Laser alignment of iodocyclopropane at 20 GW/cm²

Treat iodocyclopropane (SMILES IC1CC1) as a rigid rotor with polarizabilities 13.4, 9.48 and 8.99 Å³ along its principal axes of inertia a, b and c (B3LYP/def2-SVPD), in a linearly polarized, nonresonant laser. With no angular momentum about the polarization, a state is a function of the polarization's direction n = (x, y, z) in that frame. In GHz, with L = −i n×∇ on the unit sphere, rounded rotational constants, a coupling of 0.3163 per Å³·GW/cm² and an isotropic shift dropped,

H = 16.33 L_x² + 1.911 L_y² + 1.843 L_z² − 27.9x² − 3.1y².

Ignoring nuclear spin, bound the ground level E, the distance δ to the lowest level that is odd under n → −n, and the alignment ⟨x²⟩. All claims are about this model, not about experiment.

Bounds, including derived ones, are rounded outwards (lower ones down, upper ones up). Percentages come from the printed numbers.

Write X = x², Y = y² and Z = z², so that X + Y + Z = 1. Since ‖(iL_x − w·yz)ψ‖² ≥ 0, L_x² ≥ w(Z − Y) − w²YZ for any real w, and cyclically for the other axes. The choices w = (−0.055, 3.16, −3.1) give

16.33 L_x² ≥ −0.89815(Z − Y) − 0.04939825YZ,
1.911 L_y² ≥ 6.03876(X − Z) − 19.0824816ZX,
1.843 L_z² ≥ −5.7133(Y − X) − 17.71123XY,

so H ≥ U ≈ −16.148X − 7.915Y − 6.937Z − 0.049YZ − 19.082ZX − 17.711XY. A quadratic on a triangle is lowest at a corner, or at a stationary point of an edge or of the inside. The corners give −16.148, −7.915 and −6.937, and the stationary points −17.425 at (0.741, 0, 0.259) and −17.416 at (0.732, 0.268, 0). Hence E ≥ −17.43, where the potential alone gives −27.9.

The table shows what each square is worth, with the other w's optimized again. If the w's add to zero, U is the local energy of the exponential of a quadratic form, as in Barta's method. Slack is the distance to the best upper bound below, −16.060020242, relative to the zero-point energy 11.8.

choice | bound | slack
all three free | −17.43 | 12%
sum zero: (−0.055, 3.2, −3.145) | −17.43 | 12%
without 16.33 L_x² | −17.44 | 12%
without 1.911 L_y² | −20.14 | 35%
without 1.843 L_z² | −20.04 | 34%

Here the third free parameter gains almost nothing over Barta's form.

From above, |x|² has ⟨x²⟩ = 5/7 and energy 3.754·4/3 − 27.9·5/7 − 3.1/7, so E ≤ −15.36, too high by 5.9% of the zero-point energy. To converge, keep the spherical harmonics of one parity up to degree J (Ritz's upper bound), and among the rest replace the potential by −27.9. That lowers H and leaves only degree J + 2 coupled, while higher degrees lie above 1.843(J + 4)(J + 5) − 27.9.

J (even, odd) | E | odd level | δ | time
0, 1 | [−22, −10] | [−17.6, −13.6] | [−8, 9] | 10 ms
2, 3 | [−16.26, −15.66] | [−15.748, −15.661] | [−0.09, 0.60] | 10 ms
4, 5 | [−16.0612, −16.0541] | [−15.72786, −15.72729] | [0.3262, 0.3340] | 10 ms
6, 7 | [−16.060023, −16.059996] | [−15.7277853, −15.7277839] | [0.332210, 0.332240] | 20 ms
8, 9 | [−16.060020283, −16.060020242] | [−15.727785164, −15.727785161] | [0.332235, 0.332236] | 30 ms

This passes the three squares at J = 2. Without the laser δ would be 3.754, so it is now 0.089 of that. E is concave in the coefficient 27.9 of −x², with slope −⟨x²⟩. It is at least −15.84655 at 27.6 and −16.27412 at 28.2, and at most −16.06002 midway. So (−15.84655 + 16.06002)/0.3 ≤ ⟨x²⟩ ≤ (−16.06002 + 16.27412)/0.3, and the a axis of iodocyclopropane has 0.7115 ≤ ⟨x²⟩ ≤ 0.7137. The last Ritz state has means (0.713, 0.145, 0.143) for (X, Y, Z), uncertified.

Gaps and ratios use the printed bounds unless stated. Intermediate decimals and uncertified values are each rounded from full precision.